A ground-state mean from energy bounds: a compass model in a field on an infinite strip of fused hexagons

Each site has a spin ½ with Pauli matrices X, Y, Z, and a string is a product of these. H is the sum of h over all shifts of the site numbers by multiples of 4. Its ground-state energy is e₀ for each copy of h. Enclose ⟨O⟩ in any ground state that those shifts leave unchanged, for
  (a) h = Y₁Y₂ − 3X₁X₃ − 3Z₂Z₄ − 2Z₃Z₅ − 2X₄X₆ − X₁ − X₂ − 2X₃ − 2X₄
    O = Z₂Z₄ + Z₃Z₅
  (b) h = −Y₁Y₂ − X₁X₃ − 2X₂X₄ − 2Z₃Z₅ − Z₄Z₆ − X₁ − 2X₂ − X₃ − X₄
    O = Y₁Y₂

Bounds are rounded outwards (lower ones down, upper ones up). Percentages come from the rounded numbers as printed.

(a) For an upper bound, start from the uniform mixture with X₁ = X₁X₃ = X₄ = X₄X₆ = 1, repeated every four sites. With c = cos θ and s = sin θ, U = exp(iθG/2) has U†PU = cP + i·sPG if P anticommutes with G. Apply U, with all its repeats, in turn for
  G = Z₂Y₄, c₁ = 12/13, s₁ = 5/13
  G = Z₃Y₅, c₂ = 40/41, s₂ = 9/41
Only products of the fixed strings have nonzero means in the starting state, so ⟨Y₁Y₂⟩ = 0, ⟨X₁X₃⟩ = c₂² = 1600/1681, ⟨Z₂Z₄⟩ = s₁ = 5/13, ⟨Z₃Z₅⟩ = s₂ = 9/41, ⟨X₄X₆⟩ = c₁² = 144/169, ⟨X₁⟩ = ⟨X₃⟩ = c₂ = 40/41, ⟨X₂⟩ = ⟨X₄⟩ = c₁ = 12/13. This gives ⟨h⟩ = −3·(1600/1681) − 3·(5/13) − 2·(9/41) − 2·(144/169) − 40/41 − 12/13 − 2·(40/41) − 2·(12/13) ≤ −11.8485.

From here on, consider only states that H's shifts leave unchanged, so that a string and its shifts have the same mean. If K = h + λO has ⟨K⟩ ≥ L in every such state, then in a ground state λ⟨O⟩ is at least L minus the trial energy.

For λ = 3/2, K = Y₁Y₂ − 3X₁X₃ − (3/2)Z₂Z₄ − (1/2)Z₃Z₅ − 2X₄X₆ − X₁ − X₂ − 2X₃ − 2X₄. On any set of mutually anticommuting strings P, Σ⟨P⟩² ≤ 1, because the operator Σ⟨P⟩P has the mean Σ⟨P⟩² and squares to that same number. These inequalities can be added with weights. The weighted sets
  1 × {Y₁Y₂, Z₂Z₄, X₂}
  2 × {Z₂Z₄, X₄}
  2 × {Z₃Z₅, X₃}
  1 × {Z₃Z₅, Y₅Y₆, X₅}
  3 × {Z₃Z₅, Y₅Y₆, X₅X₇}
  2 × {X₄X₆, Y₅Y₆, Z₆Z₈}
add up to 7⟨Y₁Y₂⟩² + 3⟨X₁X₃⟩² + 5⟨Z₂Z₄⟩² + 6⟨Z₃Z₅⟩² + 2⟨X₄X₆⟩² + ⟨X₁⟩² + ⟨X₂⟩² + 2⟨X₃⟩² + 2⟨X₄⟩² ≤ 11. By Cauchy–Schwarz, with each squared coupling divided by its coefficient in that sum,
  ⟨K⟩² ≤ 11·(1/7 + 9/3 + (9/4)/5 + (1/4)/6 + 4/2 + 1 + 1 + 4/2 + 4/2) = 107503/840,
so ⟨O⟩ ≥ (−√(107503/840) + 11.8485)/(3/2) ≥ 0.357.

For λ = −2, K = Y₁Y₂ − 3X₁X₃ − 5Z₂Z₄ − 4Z₃Z₅ − 2X₄X₆ − X₁ − X₂ − 2X₃ − 2X₄. The weighted sets
  2 × {Y₁Y₂, Z₂Z₄, X₂}
  5 × {Z₂Z₄, X₄}
  4 × {Z₃Z₅, X₃}
  2 × {Z₃Z₅, Y₅Y₆, X₅}
  6 × {Z₃Z₅, Y₅Y₆, X₅X₇}
  5 × {X₄X₆, Y₅Y₆, Z₆Z₈}
add up to 15⟨Y₁Y₂⟩² + 6⟨X₁X₃⟩² + 12⟨Z₂Z₄⟩² + 12⟨Z₃Z₅⟩² + 5⟨X₄X₆⟩² + 2⟨X₁⟩² + 2⟨X₂⟩² + 4⟨X₃⟩² + 5⟨X₄⟩² ≤ 24. By Cauchy–Schwarz,
  ⟨K⟩² ≤ 24·(1/15 + 9/6 + 25/12 + 16/12 + 4/5 + 1/2 + 1/2 + 4/4 + 4/5) = 206,
so ⟨O⟩ ≤ (√206 − 11.8485)/2 ≤ 1.253.

Hence 0.357 ≤ ⟨O⟩ ≤ 1.253, which is 22% of [−2, 2]. Numerically (uncertified, on a ring of 12 sites) ⟨O⟩ ≈ 0.637.

(b) For an upper bound, take these blocks side by side (unnormalized, with Z = 1 on ↑), repeated every four sites:
  |↑↑⟩ + |↑↓⟩ + |↓↑⟩ + |↓↓⟩ on sites 2 and 4, with ⟨X₂⟩ = ⟨X₄⟩ = ⟨X₂X₄⟩ = 1, ⟨Y₂⟩ = ⟨Z₂⟩ = ⟨Z₄⟩ = 0
  5|↑↑⟩ + 3|↑↓⟩ + 3|↓↑⟩ + 5|↓↓⟩ on sites 3 and 5, with ⟨X₃⟩ = ⟨X₅⟩ = 15/17, ⟨Y₅⟩ = 0, ⟨Z₃Z₅⟩ = 8/17
A term's mean is the product of its parts' means in the blocks. This gives ⟨h⟩ = −(15/17)·(15/17) − 2 − 2·(8/17) − 15/17 − 2 − 15/17 − 1 = −2452/289 ≤ −8.4844.

For λ = 2, K = Y₁Y₂ − X₁X₃ − 2X₂X₄ − 2Z₃Z₅ − Z₄Z₆ − X₁ − 2X₂ − X₃ − X₄. The weighted sets
  4 × {Z₃Z₅, X₃}
  3 × {Z₄Z₆, X₄}
  4 × {Z₃Z₅, Y₅Y₆, X₅}
  7 × {Z₄Z₆, Y₅Y₆, X₆}
  4 × {Z₃Z₅, Y₅Y₆, X₅X₇}
  7 × {Z₄Z₆, Y₅Y₆, X₆X₈}
add up to 22⟨Y₁Y₂⟩² + 4⟨X₁X₃⟩² + 7⟨X₂X₄⟩² + 12⟨Z₃Z₅⟩² + 17⟨Z₄Z₆⟩² + 4⟨X₁⟩² + 7⟨X₂⟩² + 4⟨X₃⟩² + 3⟨X₄⟩² ≤ 29. By Cauchy–Schwarz,
  ⟨K⟩² ≤ 29·(1/22 + 1/4 + 4/7 + 4/12 + 1/17 + 1/4 + 4/7 + 1/4 + 1/3) = 1213447/15708,
so ⟨O⟩ ≥ (−√(1213447/15708) + 8.4844)/2 ≥ −0.153.

For λ = −2, K = −3Y₁Y₂ − X₁X₃ − 2X₂X₄ − 2Z₃Z₅ − Z₄Z₆ − X₁ − 2X₂ − X₃ − X₄. The weighted sets
  4 × {Z₃Z₅, X₃}
  3 × {Z₄Z₆, X₄}
  4 × {Z₃Z₅, Y₅Y₆, X₅}
  7 × {Z₄Z₆, Y₅Y₆, X₆}
  4 × {Z₃Z₅, Y₅Y₆, X₅X₇}
  7 × {Z₄Z₆, Y₅Y₆, X₆X₈}
add up to 22⟨Y₁Y₂⟩² + 4⟨X₁X₃⟩² + 7⟨X₂X₄⟩² + 12⟨Z₃Z₅⟩² + 17⟨Z₄Z₆⟩² + 4⟨X₁⟩² + 7⟨X₂⟩² + 4⟨X₃⟩² + 3⟨X₄⟩² ≤ 29. By Cauchy–Schwarz,
  ⟨K⟩² ≤ 29·(9/22 + 1/4 + 4/7 + 4/12 + 1/17 + 1/4 + 4/7 + 1/4 + 1/3) = 1379095/15708,
so ⟨O⟩ ≤ (√(1379095/15708) − 8.4844)/2 ≤ 0.443.

Hence −0.153 ≤ ⟨O⟩ ≤ 0.443, which is 30% of [−1, 1]. Numerically ⟨O⟩ ≈ 0.152.